Pair creation of bosons on a tree of six sites

The a are boson annihilation operators. Enclose the lowest eigenvalue E₀ of
  (a) H = 5a₁†a₁ + 7a₂†a₂ + 6a₃†a₃ + 6a₄†a₄ + 7a₅†a₅ + 5a₆†a₆ + (a₁a₂ + a₂a₃ + a₃a₄ + a₃a₅ + a₅a₆ + h.c.)
  (b) H = 9a₁†a₁ + 6a₂†a₂ + 6a₃†a₃ + 6a₄†a₄ + 6a₅†a₅ + 9a₆†a₆ + (2a₁a₂ + 2a₂a₃ + 2a₃a₄ + 2a₃a₅ + 2a₅a₆ + h.c.)
  (c) H = 12a₁†a₁ + 12a₂†a₂ + 8a₃†a₃ + 12a₄†a₄ + 8a₅†a₅ + 12a₆†a₆ + (2a₁a₂ + a₂a₃ + a₃a₄ + 4a₃a₅ + 2a₅a₆ + h.c.)

Bounds are rounded outwards (lower ones down, upper ones up). Percentages come from the rounded numbers as printed.

(a) Write |A|² for A†A, and share each pair term between the squares of its two sites:
  |8a₁ + a₂†|² = 1 + 64a₁†a₁ + a₂†a₂ + (8a₁a₂ + h.c.)
  |a₁† + 12a₂ + a₃†|² = 2 + a₁†a₁ + 144a₂†a₂ + a₃†a₃ + (12a₁a₂ + a₃†a₁ + 12a₂a₃ + h.c.)
  |a₂† + 10a₃ + a₄† + a₅†|² = 3 + a₂†a₂ + 100a₃†a₃ + a₄†a₄ + a₅†a₅ + (10a₂a₃ + a₄†a₂ + a₅†a₂ + 10a₃a₄ + 10a₃a₅ + a₅†a₄ + h.c.)
  |a₃† + 10a₄|² = 1 + a₃†a₃ + 100a₄†a₄ + (10a₃a₄ + h.c.)
  |a₃† + 12a₅ + a₆†|² = 2 + a₃†a₃ + 144a₅†a₅ + a₆†a₆ + (12a₃a₅ + a₆†a₃ + 12a₅a₆ + h.c.)
  |a₅† + 8a₆|² = 1 + a₅†a₅ + 64a₆†a₆ + (8a₅a₆ + h.c.)
Subtracting these from H with weights 1/16, 1/24, 1/20, 1/20, 1/24, 1/16 leaves R, where
  240R = −118 + 230a₁†a₁ + 213a₂†a₂ + 208a₃†a₃ + 228a₄†a₄ + 213a₅†a₅ + 230a₆†a₆ − (10a₃†a₁ + 12a₄†a₂ + 12a₅†a₂ + 10a₆†a₃ + 12a₅†a₄ + h.c.).
Its quadratic part is diagonally dominant, hence nonnegative, so E₀ ≥ −59/120 ≥ −0.4917.

For an upper bound, take (12 − a₁†a₂† − a₂†a₃† − a₃†a₄† − a₃†a₅† − a₅†a₆†)|0⟩. With amplitudes v₀ and vᵢⱼ, pair couplings g and frequencies ω, the energy is 2v₀Σ gᵢⱼvᵢⱼ + Σ (ωᵢ + ωⱼ)vᵢⱼ² over the squared norm. So ⟨H⟩ = [24·(−5) + 12 + 13 + 12 + 13 + 12]/149 = −58/149 ≤ −0.3892.

Hence −0.4917 ≤ E₀ ≤ −0.3892, a gap of 26% of the trial energy's depth below the vacuum (at 0). Numerically (uncertified) E₀ ≈ −0.4119, so the lower bound has 78% of the slack.

(b) Take
  |8a₁ + a₂†|² = 1 + 64a₁†a₁ + a₂†a₂ + (8a₁a₂ + h.c.)
  |a₁† + 5a₂ + a₃†|² = 2 + a₁†a₁ + 25a₂†a₂ + a₃†a₃ + (5a₁a₂ + a₃†a₁ + 5a₂a₃ + h.c.)
  |a₂† + 5a₃ + a₄† + a₅†|² = 3 + a₂†a₂ + 25a₃†a₃ + a₄†a₄ + a₅†a₅ + (5a₂a₃ + a₄†a₂ + a₅†a₂ + 5a₃a₄ + 5a₃a₅ + a₅†a₄ + h.c.)
  |a₃† + 5a₄|² = 1 + a₃†a₃ + 25a₄†a₄ + (5a₃a₄ + h.c.)
  |a₃† + 5a₅ + a₆†|² = 2 + a₃†a₃ + 25a₅†a₅ + a₆†a₆ + (5a₃a₅ + a₆†a₃ + 5a₅a₆ + h.c.)
  |a₅† + 8a₆|² = 1 + a₅†a₅ + 64a₆†a₆ + (8a₅a₆ + h.c.)
Subtracting these from H with weights 1/8, 1/5, 1/5, 1/5, 1/5, 1/8 leaves R, where
  40R = −74 + 32a₁†a₁ + 27a₂†a₂ + 16a₃†a₃ + 32a₄†a₄ + 27a₅†a₅ + 32a₆†a₆ − (8a₃†a₁ + 8a₄†a₂ + 8a₅†a₂ + 8a₆†a₃ + 8a₅†a₄ + h.c.).
Its quadratic part is diagonally dominant, hence nonnegative, so E₀ ≥ −1.85.

For an upper bound, take (7 − a₁†a₂† − a₂†a₃† − a₃†a₄† − a₃†a₅† − a₅†a₆†)|0⟩. So ⟨H⟩ = [14·(−10) + 15 + 12 + 12 + 12 + 15]/54 = −37/27 ≤ −1.3703.

Hence −1.85 ≤ E₀ ≤ −1.3703, a gap of 35% of the trial energy's depth below the vacuum (at 0). Numerically E₀ ≈ −1.6823, so the upper bound has 65% of the slack.

(c) Take
  |11a₁ + a₂†|² = 1 + 121a₁†a₁ + a₂†a₂ + (11a₁a₂ + h.c.)
  |2a₁† + 22a₂ + a₃†|² = 5 + 4a₁†a₁ + 484a₂†a₂ + a₃†a₃ + (44a₁a₂ + 2a₃†a₁ + 22a₂a₃ + h.c.)
  |a₂† + 14a₃ + a₄† + 4a₅†|² = 18 + a₂†a₂ + 196a₃†a₃ + a₄†a₄ + 16a₅†a₅ + (14a₂a₃ + a₄†a₂ + 4a₅†a₂ + 14a₃a₄ + 56a₃a₅ + 4a₅†a₄ + h.c.)
  |a₃† + 22a₄|² = 1 + a₃†a₃ + 484a₄†a₄ + (22a₃a₄ + h.c.)
  |2a₃† + 7a₅ + a₆†|² = 5 + 4a₃†a₃ + 49a₅†a₅ + a₆†a₆ + (14a₃a₅ + 2a₆†a₃ + 7a₅a₆ + h.c.)
  |a₅† + 11a₆|² = 1 + a₅†a₅ + 121a₆†a₆ + (11a₅a₆ + h.c.)
Subtracting these from H with weights 1/11, 1/44, 1/28, 1/44, 1/7, 1/11 leaves R, where
  308R = −516 + 280a₁†a₁ + 269a₂†a₂ + 118a₃†a₃ + 297a₄†a₄ + 104a₅†a₅ + 264a₆†a₆ − (14a₃†a₁ + 11a₄†a₂ + 44a₅†a₂ + 88a₆†a₃ + 44a₅†a₄ + h.c.).
Its quadratic part is diagonally dominant, hence nonnegative, so E₀ ≥ −129/77 ≥ −1.6754.

For an upper bound, take (13 − a₁†a₂† − a₂†a₃† − a₃†a₄† − 3a₃†a₅† − a₅†a₆†)|0⟩. So ⟨H⟩ = [26·(−18) + 24 + 20 + 20 + 16·9 + 20]/182 = −120/91 ≤ −1.3186.

Hence −1.6754 ≤ E₀ ≤ −1.3186, a gap of 27% of the trial energy's depth below the vacuum (at 0). Numerically E₀ ≈ −1.5866, so the upper bound has 75% of the slack.